Model of an ion on its first red and second blue sidebands: sixth level of a sector

A doublet (σz = ±1, σ₊ = σ₋† = |↑⟩⟨↓|) couples to an untruncated oscillator a. In units of a's quantum,
H = a†a + 0.1σz + 0.4(aσ₊ + a†σ₋) + 0.6(a†²σ₊ + a²σ₋).
Enclose the sixth-lowest eigenvalue E among the states that H connects to |0,↓⟩ (no quanta).

Bounds are rounded outwards (lower ones down, upper ones up). Gaps come from the printed numbers.

aσ₊ annihilates |0,↓⟩, and a†²σ₊ and a†σ₋ alternately generate |0,↓⟩, |2,↑⟩, |3,↓⟩, |5,↑⟩, |6,↓⟩, …. In this chain d(n) = ⟨n|H|n⟩ and β(n) = ⟨n−1|H|n⟩², counting sites from 0.
|3j,↓⟩: d(2j) = 3j − 0.1, β(2j) = 0.16(3j).
|3j+2,↑⟩: d(2j+1) = (3j+2) + 0.1 = 3j + 2.1, β(2j+1) = 0.36(3j+2)(3j+1).
Thus d = −0.1, 2.1, 2.9, 5.1, 5.9, 8.1, 8.9, 11.1, … and β = 0, 0.72, 0.48, 7.2, 0.96, 20.16, 1.44, 39.6, ….

For any weight q > 0, a link can lower the energy by at most qψ(n)² + (β/q)ψ(n−1)², by a completed square. So H ≥ diag R, with R(n) = d(n) − q(n) − β(n+1)/q(n+1) and q(0) = 0. For the tail, q(2j) = 0.125(3j) and q(2j+1) = 0.64(3j+2) give
R(2j) = 3j − 0.1 − 0.125(3j) − 0.5625(3j+1) = 0.9375j − 0.6625,
R(2j+1) = 3j + 2.1 − 0.64(3j+2) − 1.28 = 1.08j − 0.46.
Beyond site 17, R(n) ≥ R(18) = 7.775 ≥ x = 4.643, so there the pivots of H − x, eliminated inwards by p(n) = d(n) − x − β(n+1)/p(n+1), are at least q(n). From q(18) = 3.375, rounding down:
p(17): 21.457 − 4.32/3.375 → 20.177
p(16): 19.257 − 234/20.177 → 7.659
p(15): 18.457 − 3.84/7.659 → 17.955
p(14): 16.257 − 182.16/17.955 → 6.111
p(13): 15.457 − 3.36/6.111 → 14.907
p(12): 13.257 − 136.8/14.907 → 4.08
p(11): 12.457 − 2.88/4.08 → 11.751
p(10): 10.257 − 97.92/11.751 → 1.924
p(9): 9.457 − 2.4/1.924 → 8.209
p(8): 7.257 − 65.52/8.209 → −0.725
p(7): 6.457 + 1.92/0.725 → 9.105
p(6): 4.257 − 39.6/9.105 → −0.093
p(5): 3.457 + 1.44/0.093 → 18.94
p(4): 1.257 − 20.16/18.94 → 0.192
p(3): 0.457 − 0.96/0.192 → −4.543
p(2): −1.743 + 7.2/4.543 → −0.159
p(1): −2.543 + 0.48/0.159 → 0.475
p(0): −4.743 − 0.72/0.475 → −6.259
With five negative pivots, Sylvester's law of inertia allows at most five levels below x, so E ≥ 4.643.

Cutting the chain after site 17 can only raise each level (Ritz). At x = 4.645, rounding up:
p(17): 21.455 → 21.455
p(16): 19.255 − 234/21.455 → 8.349
p(15): 18.455 − 3.84/8.349 → 17.996
p(14): 16.255 − 182.16/17.996 → 6.133
p(13): 15.455 − 3.36/6.133 → 14.908
p(12): 13.255 − 136.8/14.908 → 4.079
p(11): 12.455 − 2.88/4.079 → 11.749
p(10): 10.255 − 97.92/11.749 → 1.921
p(9): 9.455 − 2.4/1.921 → 8.206
p(8): 7.255 − 65.52/8.206 → −0.729
p(7): 6.455 + 1.92/0.729 → 9.089
p(6): 4.255 − 39.6/9.089 → −0.101
p(5): 3.455 + 1.44/0.101 → 17.713
p(4): 1.255 − 20.16/17.713 → 0.117
p(3): 0.455 − 0.96/0.117 → −7.75
p(2): −1.745 + 7.2/7.75 → −0.815
p(1): −2.545 + 0.48/0.815 → −1.956
p(0): −4.745 + 0.72/1.956 → −4.376
Six are negative, so E < 4.645.

Likewise, with more digits and enough sites to converge, for levels 1 to 7:
level | uncoupled | lower | upper
1 | −0.1 | −0.4171 | −0.4170
2 | 2.1 | 0.8043 | 0.8044
3 | 2.9 | 2.0807 | 2.0808
4 | 5.1 | 2.6113 | 2.6114
5 | 5.9 | 3.4181 | 3.4182
6 | 8.1 | 4.6435 | 4.6436
7 | 8.9 | 5.8633 | 5.8634
Levels 3 and 4 stay at least 0.530 apart.

Levels 5 to 7 have the mean spacing D ≈ 1.22. Each row is a separate certificate, whose pivots keep more digits than the worked ones.
last site kept | lower (pivots) | upper (chain cut there) | gap/D | time
5 | 2.15 (tail) | 11.69 | 7.8 | 3 ms
7 | 3.08 (tail) | 6.98 | 3.2 | 4 ms
10 | 4.49 | 5.00 | 0.42 | 4 ms
13 | 4.633 | 4.650 | 0.014 | 4 ms
17 | 4.643501 | 4.643526 | 2.0e-5 | 5 ms
21 | 4.6435184019 | 4.6435184102 | 6.8e-9 | 5 ms
(tail): set by the least R further out.

The uncertified eigenvector's largest weights are 24% on |12,↓⟩, 24% on |14,↑⟩ and 15% on |15,↓⟩, with ⟨a†a⟩ ≈ 13.1 and ⟨σz⟩ ≈ −0.147.